A one-dimensional mixture of three Bose gases with contact repulsion

Spinless particles fill an infinite line, with ħ = 1, total density 1 and pair potentials λc δ(x − x′). We bound the ground-state energy per particle, E, at λ = 0.02, 0.1, 1 and 5.

Species | Density | Mass | c with A | c with B | c with C
A (boson) | 0.5 | 1 | 5 | 1 | 2
B (boson) | 0.3 | 1 | 1 | 3 | 3
C (boson) | 0.2 | 1 | 2 | 3 | 2

Bounds on E and e(γ) are rounded outwards (lower ones down, upper ones up). Gaps come from the printed numbers.

A Lieb–Liniger gas of density n, inverse mass μ and coupling g has the energy density μn³e(γ)/2, with γ = g/(μn). Here e rises from γ at weak coupling to π²/3, and is enclosed from its integral equation, at the unrounded γ. The lowest state of any symmetry is bosonic, so this is a lower bound for any set of species that share μ and g. Split H into such pieces, where the μ's of those that hold a species add to at most its 1/mass, and the g's of those that hold a pair to at most its λc. The pieces' energies add to a lower bound.

λ | Piece | n | μ | g | γ | e(γ) ≥ | Energy
0.02 | ABC | 1 | 0.3 | 0.02 | 0.0667 | 0.05964 | 0.008946
0.02 | AC | 0.7 | 0.23 | 0.02 | 0.124 | 0.1066 | 0.004205
0.02 | A | 0.5 | 0.47 | 0.06 | 0.255 | 0.2047 | 0.006013
0.02 | B | 0.3 | 0.7 | 0.04 | 0.190 | 0.1575 | 0.001488
So E ≥ 0.02065. Unused coupling: BC 0.04.
0.1 | ABC | 1 | 0.31 | 0.1 | 0.323 | 0.2515 | 0.03898
0.1 | AC | 0.7 | 0.24 | 0.1 | 0.595 | 0.4230 | 0.01741
0.1 | A | 0.5 | 0.45 | 0.3 | 1.33 | 0.7923 | 0.02228
0.1 | B | 0.3 | 0.69 | 0.2 | 0.966 | 0.6224 | 0.00580
So E ≥ 0.0844. Unused coupling: BC 0.2.
1 | ABC | 1 | 0.49 | 1 | 2.04 | 1.064 | 0.2607
1 | AC | 0.7 | 0.29 | 1 | 4.93 | 1.756 | 0.0873
1 | A | 0.5 | 0.22 | 3 | 27.3 | 2.858 | 0.0393
1 | B | 0.3 | 0.51 | 2 | 13.1 | 2.489 | 0.0171
So E ≥ 0.404. Unused coupling: BC 2.
5 | ABC | 1 | 0.88 | 5 | 5.68 | 1.874 | 0.8246
5 | AC | 0.7 | 0.118 | 5 | 60.5 | 3.083 | 0.0624
5 | A | 0.5 | 0.002 | 15 | 15000 | 3.288 | 0.0004
5 | B | 0.3 | 0.12 | 10 | 278 | 3.243 | 0.0053
So E ≥ 0.892. Unused coupling: BC 10.

From above, a group of species shares one Lieb–Liniger wavefunction, with μ averaged over its particles and g over its pairs. Groups that overlap are independent, and add the mean field λc n n′ for each two of their species. Separate domains divide the line; n is then the density inside one, and its energy is weighted by its share.

λ | Group | Domain (share) | n | μ | g | γ | e(γ) ≤ | Energy
0.02 | A | 1 (0.82) | 25/41 | 1 | 0.1 | 0.164 | 0.1376 | 0.012790
0.02 | B | 1 (0.82) | 15/41 | 1 | 0.06 | 0.164 | 0.1376 | 0.002763
0.02 | C | 2 (0.18) | 10/9 | 1 | 0.04 | 0.0360 | 0.03319 | 0.004098
Mean field adds 0.003659, so E ≤ 0.02331.
0.1 | A | 1 (0.82) | 25/41 | 1 | 0.5 | 0.820 | 0.5478 | 0.05092
0.1 | B | 1 (0.82) | 15/41 | 1 | 0.3 | 0.820 | 0.5478 | 0.01100
0.1 | C | 2 (0.18) | 10/9 | 1 | 0.2 | 0.180 | 0.1497 | 0.01848
Mean field adds 0.01829, so E ≤ 0.0987.
1 | A | 1 (0.81) | 50/81 | 1 | 5 | 8.10 | 2.156 | 0.2054
1 | B | 1 (0.81) | 10/27 | 1 | 3 | 8.10 | 2.156 | 0.0444
1 | C | 2 (0.19) | 20/19 | 1 | 2 | 1.90 | 1.016 | 0.1126
Mean field adds 0.1852, so E ≤ 0.548.
5 | AB | 1 (0.81) | 80/81 | 1 | 455/32 | 14.4 | 2.548 | 0.9942
5 | C | 2 (0.19) | 20/19 | 1 | 10 | 9.50 | 2.275 | 0.2521
So E ≤ 1.247.

Method | λ = 0.02 | λ = 0.1 | λ = 1 | λ = 5
E ≥, pieces of one species (0.03 s per λ) | 0.01316 | 0.0511 | 0.184 | 0.243
E ≥, pieces of up to two species (0.06 s) | 0.01946 | 0.0786 | 0.342 | 0.624
E ≥, pieces of up to three species (0.07 s) | 0.02065 | 0.0844 | 0.404 | 0.892
E ≤, all independent | 0.02378 | 0.1042 | 0.715 | 2.894
E ≤, one group | 0.02409 | 0.1062 | 0.630 | 1.251
E ≤, all apart | 0.03260 | 0.1394 | 0.736 | 1.318
E ≤, best grouping | 0.02331 | 0.0987 | 0.548 | 1.247
best gap/upper bound | 11% | 14% | 26% | 28%